Ising chain, with J₁, J₂, J₃, J₄, K, L and h

An infinite chain has spins σ = ±1. The energy is the sum over i of w = J₁σᵢ₋₁σᵢ + J₂σᵢ₋₂σᵢ + J₃σᵢ₋₃σᵢ + J₄σᵢ₋₄σᵢ + Kσᵢ₋₃σᵢ₋₁σᵢ + Lσᵢ₋₄σᵢ₋₃σᵢ₋₁σᵢ − hσᵢ. Bound the least energy per site, E₀, over all sequences, for (J₁, J₂, J₃, J₄, K, L, h) = (4, 2, 4, 5, 3, 1, 7) and (3, 3, −4, 4, 2, 2, 7).

A sequence is a walk v → v′ on 16 states, the last four symbols, and w(x) is the cost of appending x. For any function u, u(v′) − u(v) telescopes, so E₀ ≥ min [w + u(v′) − u(v)] over all steps. Any cycle's mean cost is an upper bound, and the best u reaches the minimum mean cycle.

For (4, 2, 4, 5, 3, 1, 7), no step is cheaper than appending + to −−−−, so E₀ ≥ −4 − 2 − 4 − 5 + 3 − 1 − 7 = −20. Howard's policy iteration chooses one step p from each state, at first the cheapest. It keeps the best cycle, reroutes the states that miss it, and solves u(v) = w − (cycle mean) + u(v′) along p. The next round takes the steps of least w + u(v′). The table gives each round's p, after rerouting, and its u.

v | w(+) | w(−) | p₁ | u₁ | p₂ | u₂ | p₃ | u₃ | p₄ | u₄
++++ | 12 | −12 | − | 0 | − | 0 | − | 0 | − | 0
+++− | −4 | 4 | + | 48/7 | − | 6 | + | 5 | + | 5
++−+ | 8 | −8 | − | 40/7 | − | −4 | − | 2 | − | 2
++−− | −8 | 8 | + | −52/7 | + | −4 | + | 0 | + | 0
+−++ | −4 | 4 | + | 44/7 | + | 8 | − | 8 | − | 8
+−+− | −4 | 4 | + | 60/7 | − | −2 | − | 3 | − | 3
+−−+ | −8 | 8 | + | −32/7 | + | −2 | + | 1 | + | 1
+−−− | −8 | 8 | + | −108/7 | + | −12 | + | −8 | + | −8
−+++ | 0 | 0 | + | 36/7 | + | 6 | + | 7 | + | 7
−++− | −12 | 12 | + | −8/7 | + | −10 | + | −3 | + | −3
−+−+ | −4 | 4 | + | 52/7 | + | 10 | − | 14 | + | 11
−+−− | −16 | 16 | + | −108/7 | + | −12 | + | −8 | + | −8
−−++ | −12 | 12 | + | −12/7 | + | 0 | + | 2 | + | 2
−−+− | −16 | 16 | + | −24/7 | + | 0 | + | 5 | + | 2
−−−+ | −16 | 16 | + | −88/7 | + | −10 | + | −7 | + | −7
−−−− | −20 | 20 | + | −192/7 | + | −24 | + | −20 | + | −20

Gaps are relative to the full range of the energy per site, from the minimum to the maximum mean cycle, 27.
Round 1: repeating (−+−++++) gives E₀ ≤ −36/7. The worst step, +−+− → −+−−, gives E₀ ≥ 4 − 108/7 − 60/7 = −20, a gap of 55%.
Round 2: repeating (−−++++) gives E₀ ≤ −6. A worst step, +++− → ++−+, gives E₀ ≥ −4 − 4 − 6 = −14, a gap of 30%.
Round 3: repeating (−+−−++++) gives E₀ ≤ −7. The worst step, −+−+ → +−++, gives E₀ ≥ −4 + 8 − 14 = −10, a gap of 11%.
Round 4: repeating (−+−−++++) gives E₀ ≤ −7. Take u = u₄. Then no excess Δ = w + u(v′) − u(v) + 7 is negative:

v | u | Δ(+) | Δ(−)
++++ | 0 | 19 | 0
+++− | 5 | 0 | 6
++−+ | 2 | 21 | 0
++−− | 0 | 0 | 7
+−++ | 8 | 2 | 0
+−+− | 3 | 11 | 0
+−−+ | 1 | 0 | 16
+−−− | −8 | 0 | 3
−+++ | 7 | 0 | 5
−++− | −3 | 0 | 22
−+−+ | 11 | 0 | 3
−+−− | −8 | 0 | 23
−−++ | 2 | 0 | 14
−−+− | 2 | 0 | 13
−−−+ | −7 | 0 | 32
−−−− | −20 | 0 | 27

Δ vanishes along −+−− → +−−+ → −−++ → −+++ → ++++ → +++− → ++−+ → +−+− → −+−−, which repeats (++++−+−−), so E₀ = (−2J₄ − 3K − 2L − h)/4 = −7. No other cycle ties. A cheapest fault, …(++++−+−−) +++−+−− (++++−+−−)…, pays 5 on −+++ → +++−. Now vary h ≥ 0 alone. As E₀ is concave, certificates at the crossings and limits (not shown) prove the whole table.

a ground state | E₀ | range
(+++−+−−) | (−37 − h)/7 | 0 ≤ h ≤ 1/3
(++++−+−−) | (−21 − h)/4 | 1/3 ≤ h ≤ 87/5
(++++−+−) | (−15 − 3h)/7 | 87/5 ≤ h ≤ 23
(++++−) | (9 − 3h)/5 | 23 ≤ h ≤ 43
(+) | 19 − h | h ≥ 43

For (3, 3, −4, 4, 2, 2, 7), no step is cheaper than appending + to −+−−, so E₀ ≥ −3 − 3 − 4 − 4 − 2 + 2 − 7 = −21.

v | w(+) | w(−) | p₁ | u₁ | p₂ | u₂ | p₃ | u₃
++++ | 3 | −3 | − | 0 | − | 0 | − | 1
+++− | −11 | 11 | + | −4 | + | −4 | + | −7/2
++−+ | −3 | 3 | + | 0 | + | 0 | − | 0
++−− | −17 | 17 | + | −2 | + | −12 | + | −9
+−++ | 3 | −3 | − | −4 | − | −4 | − | −3
+−+− | 5 | −5 | − | −4 | − | −14 | − | −21/2
+−−+ | −3 | 3 | + | 8 | − | −2 | − | 1/2
+−−− | −1 | 1 | + | 10 | − | 4 | − | 9/2
−+++ | −9 | 9 | + | −2 | + | −2 | + | −1/2
−++− | −15 | 15 | + | −8 | + | −8 | + | −15/2
−+−+ | −15 | 15 | + | −12 | + | −12 | + | −21/2
−+−− | −21 | 21 | + | −6 | + | −16 | + | −13
−−++ | −1 | 1 | + | 4 | − | 0 | − | 1
−−+− | −7 | 7 | + | −12 | + | −12 | + | −10
−−−+ | −7 | 7 | + | 4 | − | 2 | + | 3/2
−−−− | −13 | 13 | + | −2 | + | −4 | + | −4

Gaps are relative to the full range, 41/2.
Round 1: repeating (+−+) gives E₀ ≤ −7. The worst step, +−−+ → −−+−, gives E₀ ≥ 3 − 12 − 8 = −17, a gap of 49%.
Round 2: repeating (+−+) gives E₀ ≤ −7. The worst step, ++−+ → +−+−, gives E₀ ≥ 3 − 14 = −11, a gap of 20%.
Round 3: repeating (−−+−++−+) gives E₀ ≤ −15/2. Take u = u₃. Then no excess Δ = w + u(v′) − u(v) + 15/2 is negative:

v | u | Δ(+) | Δ(−)
++++ | 1 | 21/2 | 0
+++− | −7/2 | 0 | 13
++−+ | 0 | 3/2 | 0
++−− | −9 | 0 | 38
+−++ | −3 | 13 | 0
+−+− | −21/2 | 25/2 | 0
+−−+ | 1/2 | 5 | 0
+−−− | 9/2 | 7/2 | 0
−+++ | −1/2 | 0 | 27/2
−++− | −15/2 | 0 | 21
−+−+ | −21/2 | 0 | 45/2
−+−− | −13 | 0 | 46
−−++ | 1 | 5 | 0
−−+− | −10 | 0 | 23/2
−−−+ | 3/2 | 0 | 3
−−−− | −4 | 0 | 41/2

Δ vanishes along −−+− → −+−+ → +−++ → −++− → ++−+ → +−+− → −+−− → +−−+ → −−+−, which repeats (++−+−−+−), so E₀ = (J₃ − J₁ − 2J₄)/2 = −15/2. No other cycle ties. A cheapest fault, …(++−+−−+−) ++−++−+−−+− (++−+−−+−)…, pays 3/2 on ++−+ → +−++. Now vary J₂ alone.

a ground state | E₀ | range
(+) | J₂ | J₂ ≤ −9
(++++−+−) | (3J₂ − 36)/7 | −9 ≤ J₂ ≤ −29/4
(++++−+−−+−) | (J₂ − 34)/5 | −29/4 ≤ J₂ ≤ −7/2
(++−+−−+−) | −15/2 | −7/2 ≤ J₂ ≤ 9/2
(++−) | (−18 − J₂)/3 | 9/2 ≤ J₂ ≤ 12
(++−−) | 2 − J₂ | J₂ ≥ 12